A Landau-level droplet of eight bosons at L = 9 with Gaussian repulsion: bounds from smaller clusters

Eight bosons in the plane are restricted to one Landau level, with orbitals of angular momentum 0, 1, 2, … and total angular momentum L = 9, which leaves 29 states. A pair of relative angular momentum m (even) has the energy V_m = (1/2)^m, as for a Gaussian potential in the lowest level. Bound the least interaction energy E.

After allowing for any numerical error, bounds are rounded outwards (lower ones down, upper ones up). Gaps come from the printed numbers.

The energy is Σ V_m n_m, where n_m ≥ 0 is the mean number of pairs with that m, so conditions on the n_m bound it from below. The m of the 28 pairs sum to 8/2 times the part of L that isn't in the centre of mass, so Σ m n_m ≤ 8·9/2 = 36, a mean m ≤ 9/7. The optimum, on the convex hull of V_m, is n₀ = 10 and n₂ = 18, with V₀ = 1 and V₂ = 0.25, so E ≥ 10·1 + 18·0.25 → 14.50.

The guiding-centre structure factor at wave number √x is a mean square. Averaged over directions, that says S(x) = 4 exp(x/2) + Σ n_m L_m(x) ≥ 0, with Laguerre's L_m. That optimum satisfies this at all 19 points tried, so nothing is gained.

Clusters give another bound. Let e_k(M) be the least energy of k particles with angular momentum M. Any k of the eight have the same energy per pair as the whole, and a mean internal M ≤ 9(k − 1)/7, so the lower convex hull of e_k over all M ≤ 9 bounds that energy. Only M near the mean are listed, but the hull also takes in the others, bounded by diagonalization or by the hull for k − 1.
k = 3, mean M ≤ 18/7: for M = 0 to 7, e₃ ≥ 3, 3, 1.875, 1.3125, 1.3125, 1.1367, 0.5093, 0.5093. The one internal state at M = 0 has 3 V₀. The one internal state at M = 3 has (3 V₀ + 9 V₂)/4. The hull rests on M = 0 and 3, so E ≥ (28/3)·[(1/7)·3 + (6/7)·1.3125] ≥ 14.50.
k = 4, mean M ≤ 27/7: for M = 0 to 8, e₄ ≥ 6, 5.9999, 4.5, 3.75, 3, 2.9999, 2.3179, 2.1029, 1.6146. The hull rests on M = 0 and 4, so E ≥ (28/6)·[(1/28)·6 + (27/28)·3] ≥ 14.50.
k = 5, mean M ≤ 36/7: for M = 1 to 9, e₅ ≥ 9.9999, 8.125, 7.1875, 6.25, 5.3125, 5.1561, 4.7401, 3.9167, 3.6847. The hull rests on M = 5 and 8, so E ≥ (28/10)·[(20/21)·5.3125 + (1/21)·3.9167] ≥ 14.68.
k = 6, mean M ≤ 45/7: for M = 2 to 9, e₆ ≥ 12.75, 11.625, 10.5, 9.375, 8.25, 8.2499, 7.3168, 6.6858. The hull rests on M = 6 and 9, so E ≥ (28/15)·[(6/7)·8.25 + (1/7)·6.6858] ≥ 14.98.
k = 7, mean M ≤ 54/7: for M = 3 to 9, e₇ ≥ 17.0625, 15.75, 14.4375, 13.125, 11.8125, 11.7556, 10.8848. The hull rests on M = 7 and 9, so E ≥ (28/21)·[(9/14)·11.8125 + (5/14)·10.8848] ≥ 15.30.

From above, the best single configuration, in the orbitals 0⁵ 3³ (exponents are occupations), has n₀, n₂, …, n₈ ≈ 14.69, 11.81, 0.56, 0.94, 0 and, from all its unrounded n_m, E ≤ 17.70. Diagonalization gives 12.00, 16.00, 0, 0, 0 and E ≤ 16.01, with one unit of L in the centre of mass.
bound | largest matrix | E ≥ | gap/16.01 | time
pairs | 1 | 14.50 | 9.4% | –
pairs and S(x) | 1 | 14.50 | 9.4% | 1 ms
k = 3 | 8 | 14.50 | 9.4% | 7 ms
k = 4 | 15 | 14.50 | 9.4% | 6 ms
k = 5 | 23 | 14.68 | 8.3% | 6 ms
k = 6 | 26 | 14.98 | 6.4% | 8 ms
k = 7 | 28 | 15.30 | 4.4% | 6 ms

For L = 6 to 11, the best of these methods, rerun at each L, put E in [19.00, 19.01], [17.50, 17.51], [16.00, 16.01], [15.30, 16.01], [14.43, 14.92], [13.71, 13.91]. So it falls strictly on reaching L = 7, 8, 10 and 11, where the lowest state can't be a centre-of-mass excitation.